A particle in a polyiamond of 17 triangles

·· ▲A ▼B ▲C ▼D ··
▲E ▼F ▲G ▼H ·· ··
·· ▲I ▼J ▲K ▼L ▲M
▲N ▼O ▲P ▼Q ·· ··

These equilateral triangles of side 1 are joined along their common edges. Bound the lowest eigenvalue λ₁ of the continuum −∇² with hard walls. Is the uncorrected Crouzeix–Raviart level a lower bound?

Bounds are rounded outwards (lower ones down, upper ones up), and the tabulated levels μ are rounded down. Gaps and percentages come from the printed numbers.

The area is 17√3/4, so Faber–Krahn gives λ₁ ≥ 2.468. Along the three lattice directions, chord lengths ℓ are at most (4, 3, 3) in J; (4, 3, 2) in G and I; (3, 3, 2) in K. Each chord costs at least π²/ℓ², |∇ψ|² is 2/3 of the three squared derivatives' sum, and no triangle, listed or not, has a smaller Σ1/ℓ² than the first, so λ₁ ≥ (2π²/3)(1/16 + 1/9 + 1/9) ≥ 1.873.

Crouzeix–Raviart functions are linear on each triangle and match only at edge midpoints. Their lowest level μ obeys μu = 16u − 4s, where s sums u over the other edges of an edge's two triangles. By Collatz–Wielandt, the largest s/u for any positive u on the 18 inner edges bounds μ from below:

edge | u | s | s/u ≤
AB | 21 | 42 + 23 = 65 | 3.096
AF | 42 | 21 + 37 + 73 = 131 | 3.120
BC | 23 | 21 + 18 + 33 = 72 | 3.131
CD | 18 | 23 + 33 = 56 | 3.112
CH | 33 | 23 + 18 + 62 = 103 | 3.122
EF | 37 | 42 + 73 = 115 | 3.109
FG | 73 | 42 + 37 + 62 + 88 = 229 | 3.137
GH | 62 | 33 + 73 + 88 = 194 | 3.130
GJ | 88 | 73 + 62 + 64 + 77 = 276 | 3.137
IJ | 64 | 88 + 35 + 77 = 200 | 3.125
IO | 35 | 64 + 20 + 25 = 109 | 3.115
JK | 77 | 88 + 64 + 44 + 46 = 242 | 3.143
KL | 44 | 77 + 46 + 14 = 137 | 3.114
KQ | 46 | 77 + 44 + 23 = 144 | 3.131
LM | 14 | 44 | 3.143
NO | 20 | 35 + 25 = 60 | 3.000
OP | 25 | 35 + 20 + 23 = 78 | 3.120
PQ | 23 | 46 + 25 = 71 | 3.087

So μ ≥ 16 − 4×22/7 = 24/7, from JK and LM. Liu's bound 1/λ₁ ≤ 1/μ + (0.1893h)² allows for what such functions miss on triangles of side h. With h = 1 it gives λ₁ ≥ 3.053. From above, take a continuous piecewise linear ψ with these values on the lattice with h = 1/2, where dots lie on the wall:

         ·   ·   ·   ·   ·
       ·  11  12   6   ·
     ·  13  19  13   ·
   ·   7  17  16   ·
 ·   ·   ·  16   ·   ·   ·
       ·  16  18   8   2   ·
     ·  13  20  14   ·   ·   ·
   ·   6  12  11   ·
 ·   ·   ·   ·   ·

With Σψ² = 3564 and Σψψ′ = 7414 over neighbouring pairs, λ₁ ≤ 32(10692 − 7414)/(10692 + 7414) ≤ 5.794. On finer meshes, the same two methods give:

h | edges | μ | lower | upper | gap/upper | time
1/2 | 87 | 4.3099 | 4.149 | 5.790 | 28% | 7 ms
1/4 | 378 | 4.650 | 4.602 | 5.182 | 11% | 10 ms
1/8 | 1572 | 4.786 | 4.773 | 4.992 | 4.4% | 30 ms
1/16 | 6408 | 4.84139 | 4.8381 | 4.9244 | 1.8% | 0.2 s (also bounding λ₂ to λ₅)

Given λ₂ ≥ 6.16 from the last mesh, Lehmann–Goerisch with 1501 quartic functions narrows this to 4.88013 ≤ λ₁ ≤ 4.88107.

At h = 1, μ ≈ 3.486. With λ₁ ≈ 4.8806, and from h = 1 to 1/16, μ/λ₁ − 1 is −29%, −12%, −4.7%, −1.9% and −0.80%. So μ isn't seen to exceed λ₁ on these meshes, though only Liu's term guarantees a bound. That term accounts for 22% of the slack at h = 1/2 and 7.7% at 1/16.